Barta bounds for the 6fσ level of NB¹¹⁺ at R = 5

An electron in ℝ³ has H = −½Δ − 7/r_A − 5/r_B in atomic units, with A and B fixed 5 apart. With ξ = (r_A+r_B)/5 and η = (r_B−r_A)/5, 6fσ is f(ξ)g(η), where f has 2 nodes and g has 3 nodes. We enclose its energy E without any integral.

Bounds are rounded outwards (lower ones down, upper ones up). Gaps come from the printed bounds.

For E = −(2/25)p², 2r_Ar_B(H−E) acts on fg as the sum of
X = −(ξ²−1)∂² − 2ξ∂ + p²(ξ²−1) − 60ξ and Y = −(1−η²)∂² + 2η∂ + p²(1−η²) − 10η.
X's third eigenvalue α and Y's fourth β grow with p and cancel at 6fσ, so α + β ≥ 0 at some p proves E ≥ −(2/25)p². Barta's inequality, applied between the nodes, keeps them within the ranges of Xf/f and Yg/g for trial functions with the right numbers of nodes. These ratios have poles unless Xf and Yg vanish at the nodes.

From below, take p = 4.983, t = (ξ−1)/(ξ+1) in [0,1), and f = (ξ+1)^(5.0205) e^(−4.983ξ)h(t). Then Xf/f has the term (9.966×6.0205 − 60)ξ ≥ 0.000303, and the rest is −55.0548 − 25.2054t − [t(1−t)²h″ + (1 − 11.891t − 9.041t²)h′]/h. Put h = (t−0.04321)(t−0.20012)exp(∫v dt) with v ≈ 0.4444 − 0.0799t, which makes Xf vanish at 0.04321 and 0.20012. That makes the rest
−27.3594 − 0.2896t + 0.9962t² − 0.6687t³ + 0.0838t⁴ − 0.0064t⁵,
whose turning and end values are −27.3594 at t = 0, −27.3831 at 0.18, −27.2441 at 1.000 and −27.2441 at 1. Adding the ξ term's 0.000303, α ≥ −27.383.
Put g = (η+0.8279)(η−0.5434)(η−0.9229)exp(∫v dη) with v = ℓ + (η+0.8279)(η−0.5434)(η−0.9229)(−0.8264), where ℓ ≈ 1.6081 + 2.5944η − 1.1549η² has the least degree that makes Yg vanish at −0.8279, 0.5434 and 0.9229. Then Yg/g = 24.8303 − 10η − 24.8303η² − (1−η²)(4.7834 + 6.7988η + 6.0663η² − 6.0842η³ − 4.8677η⁴ + 1.0368η⁵ + 0.6829η⁶) + 2η(1.2650 + 3.1832η − 0.6273η² − 0.8264η³) − (−7.4165 − 13.5476η − 20.2278η² + 4.8188η³ + 4.9584η⁴), the last bracket coming from differentiating the factor (η+0.8279)(η−0.5434)(η−0.9229). That is
27.4634 − 0.7212η + 0.4809η² + 6.8097η³ + 4.3228η⁴ − 7.1210η⁵ − 5.5506η⁶ + 1.0368η⁷ + 0.6829η⁸,
whose turning and end values are 27.3952 at η = −1, 27.4280 at −0.92, 27.4014 at −0.74, 27.5902 at −0.26, 27.3902 at 0.16, 28.9972 at 0.79 and 27.4037 at 1. So β ≥ 27.390, α + β ≥ 0.007, and E ≥ −(2/25)(4.983)² ≥ −1.9865. Here and below, coefficients are shown rounded, but each step and value uses the exact ones.

From above, take p = 4.96, and f = (ξ+1)^(5.048) e^(−4.96ξ)h(t). Then Xf/f has the term (9.92×6.048 − 60)ξ ≤ −0.00384, and the rest is −55.1242 − 25.4823t − [t(1−t)²h″ + (1 − 11.744t − 9.096t²)h′]/h. Put h = (t−0.0437)(t−0.2017)exp(∫v dt) with v ≈ 0.4621 − 0.1362t, which makes Xf vanish at 0.0437 and 0.2017. That makes the rest
−27.7451 + 0.0881t + 0.0122t² − 1.0419t³ + 0.1630t⁴ − 0.0186t⁵,
whose turning and end values are −27.7451 at t = 0, −27.7347 at 0.18 and −28.5422 at 1. Adding the ξ term's −0.00384, α ≤ −27.738.
Put g = (η+0.83)(η−0.524)(η−0.921)exp(∫v dη) with v = ℓ + (η+0.83)(η−0.524)(η−0.921)(−0.627), where ℓ ≈ 1.4188 + 2.5628η − 0.9435η² has the least degree that makes Yg vanish at −0.83, 0.524 and 0.921. Then Yg/g = 24.6016 − 10η − 24.6016η² − (1−η²)(4.3757 + 5.9188η + 5.8894η² − 4.8255η³ − 3.4660η⁴ + 0.6996η⁵ + 0.3931η⁶) + 2η(1.1677 + 3.0122η − 0.5579η² − 0.627η³) − (−7.2495 − 12.3652η − 18.8771η² + 4.1188η³ + 3.762η⁴)
= 27.4754 − 1.2182η − 1.2138η² + 5.5096η³ + 4.3395η⁴ − 5.5251η⁵ − 3.8592η⁶ + 0.6996η⁷ + 0.3931η⁸,
whose turning and end values are 27.6691 at η = −1, 27.3225 at −0.73, 27.6397 at −0.24, 27.1644 at 0.33, 27.7202 at 0.78 and 26.6010 at 1. So β ≤ 27.721, α + β ≤ −0.017, and E ≤ −(2/25)(4.96)² ≤ −1.9681.

At p = 4.983, α's floor −27.383 becomes −39.40 with the node 0.04321 at 0.03321, −385.00 with the node 0.04321 at 0.05321, −188.27 with the node 0.20012 at 0.19012 and −31.03 with the node 0.20012 at 0.21012. At p = 4.983, β's floor 27.390 becomes 26.34 with the node −0.8279 at −0.8779, 23.22 with the node −0.8279 at −0.7779, 24.10 with the node 0.5434 at 0.4934, 23.62 with the node 0.5434 at 0.5934, 7.93 with the node 0.9229 at 0.8729, −40.89 with the node 0.9229 at 0.9729 and 25.20 without the coefficient −0.8264. Without (ξ+1)^(5.0205), Xf/f would fall like −50.034ξ and give no bound.

Tuning p, the nodes and the polynomials in the two exponents, of the listed degrees in t and η, gives these bounds on E. It starts from a fit to the finite-difference results below. The slack is how far the floors lie under α and β at the true p.
degrees | lower | upper | gap/(−E) | slack under α, β | time
2, 3 | −2.008 | −1.960 | 2.4% | 0.01, 0.8 | 0.1 s
2, 4 | −1.986 | −1.971 | 0.76% | 0.01, 0.2 | 0.1 s
3, 5 | −1.9796 | −1.9751 | 0.23% | 6×10⁻⁵, 0.06 | 0.1 s
3, 6 | −1.9789 | −1.9761 | 0.14% | 6×10⁻⁵, 0.04 | 90 ms
4, 7 | −1.97784 | −1.97735 | 0.025% | 1×10⁻⁵, 0.006 | 0.1 s
5, 9 | −1.977670 | −1.977606 | 0.0032% | <10⁻⁶, 0.001 | 0.1 s
6, 11 | −1.977639 | −1.977627 | 0.00061% | <10⁻⁶, 0.0002 | 0.2 s

Finite differences, uncertified, give E ≈ −1.97763 and α = −β ≈ −27.55, with f vanishing at t ≈ 0.043 and 0.201 and g vanishing at η ≈ −0.830, 0.527 and 0.923.